Extinction rate of a population with infection, death by isolation and death by crowding

Each site of an infinite chain is empty (0) or holds a particle (1). Strings of adjacent sites change as follows:
1 → 0 at rate 1
10 → 11 and 01 → 11 at rate 0.75 each
010 → 000 at rate 1
111 → 101 at rate 1.5
Bound the gap α above the empty state: the supremum of the rates at which the mean particle number decays exponentially from every finite start.

Bounds are rounded outwards (lower ones down, upper ones up). Percentages come from the printed bounds.

Let [w] count the occurrences of a pattern w, with * for any site, and let a prime denote the expected rate of change. Empty sites can be eliminated, as in [10] = [1] − [11]. Then
[1]′ = −0.5[1] + 0.5[11] − 2.5[111]
[1*1]′ = 1.5[11] − 4[1*1] + 0.5[111] + 1.5[1**1] + 0.25[1*11] + 0.25[11*1] − 5[1111]
[111]′ = 1.5[11] + 1.5[1*1] − 7.5[111] + 0.75[1*11] + 0.75[11*1] − 4.5[1111]

Lower bounds. These equations need not close. It is enough to find a combination F, at least a multiple of the particle number, with F′ ≤ −γF in every finite configuration; then α ≥ γ.
- F = [1] has F′ = −0.5[1] + 0.5[11] − 2.5[111]. On the configurations 1, 11, 101, 111, 1001, 1011, 1101, 1111, −F′/F is 0.50, 0.25, 0.50, 1.00, 0.50, 0.33, 0.33, 1.38. In general −F′ − 0.25F = 0.25[010] + 2.25[111] ≥ 0, so α ≥ 0.25.
- F = 50[1] − 5[1*1] − 11[111] = 34[1] + 11[01] + 5[001] + 16[011] has F′ = −25[1] + [11] + 3.5[1*1] − 45[111] − 7.5[1**1] − 9.5[1*11] − 9.5[11*1] + 74.5[1111]. On the configurations 1, 11, 101, 111, 1001, 1011, 1101, 1111, −F′/F is 0.50, 0.49, 0.49, 0.85, 0.58, 0.60, 0.60, 0.79. In general −F′ − 0.47F = 0.35[1] + 1.17[11] + 0.13[011] + 1.15[0010] + 48[0111] + 7.5[1001] + 15.85[1011] + 17[1101] ≥ 0, so α ≥ 0.47.

Upper bounds. Ending the process once its particles span more than 3 sites only speeds the decay. The shapes 1, 11, 101, 111 then have the generator G = [[−3.5,1.5,0,0], [2,−3.5,0,1.5], [4,0,−7,1.5], [0,2,2.5,−6]]. The vector f = (28, 44, 27, 32) has −Gf = (32, 50, 29, 36.5) ≤ 1.15f, so α ≤ 1.15. Widths 2, 4, 6, 9, 12 with f optimized give 1.77, 0.872, 0.690, 0.630, 0.6189 (the last in 4 s).

An F with F′ ≥ −γF likewise gives α ≤ γ. Linear programs over the patterns up to each length, verified in integers, give:
length | α ≥ | α ≤ | seconds
1 | 0.250 | 2.50 | 0.2
2 | 0.250 | 1.42 | 0.2
3 | 0.492 | 0.909 | 0.2
4 | 0.600 | 0.749 | 0.2
5 | 0.6128 | 0.673 | 0.3
6 | 0.6159 | 0.644 | 0.6
8 | 0.6165 | 0.6244 | 10

So 0.6165 ≤ α ≤ 0.6189, a width of 0.39% of the upper bound. Counts of single sites reach 40% of the upper bound.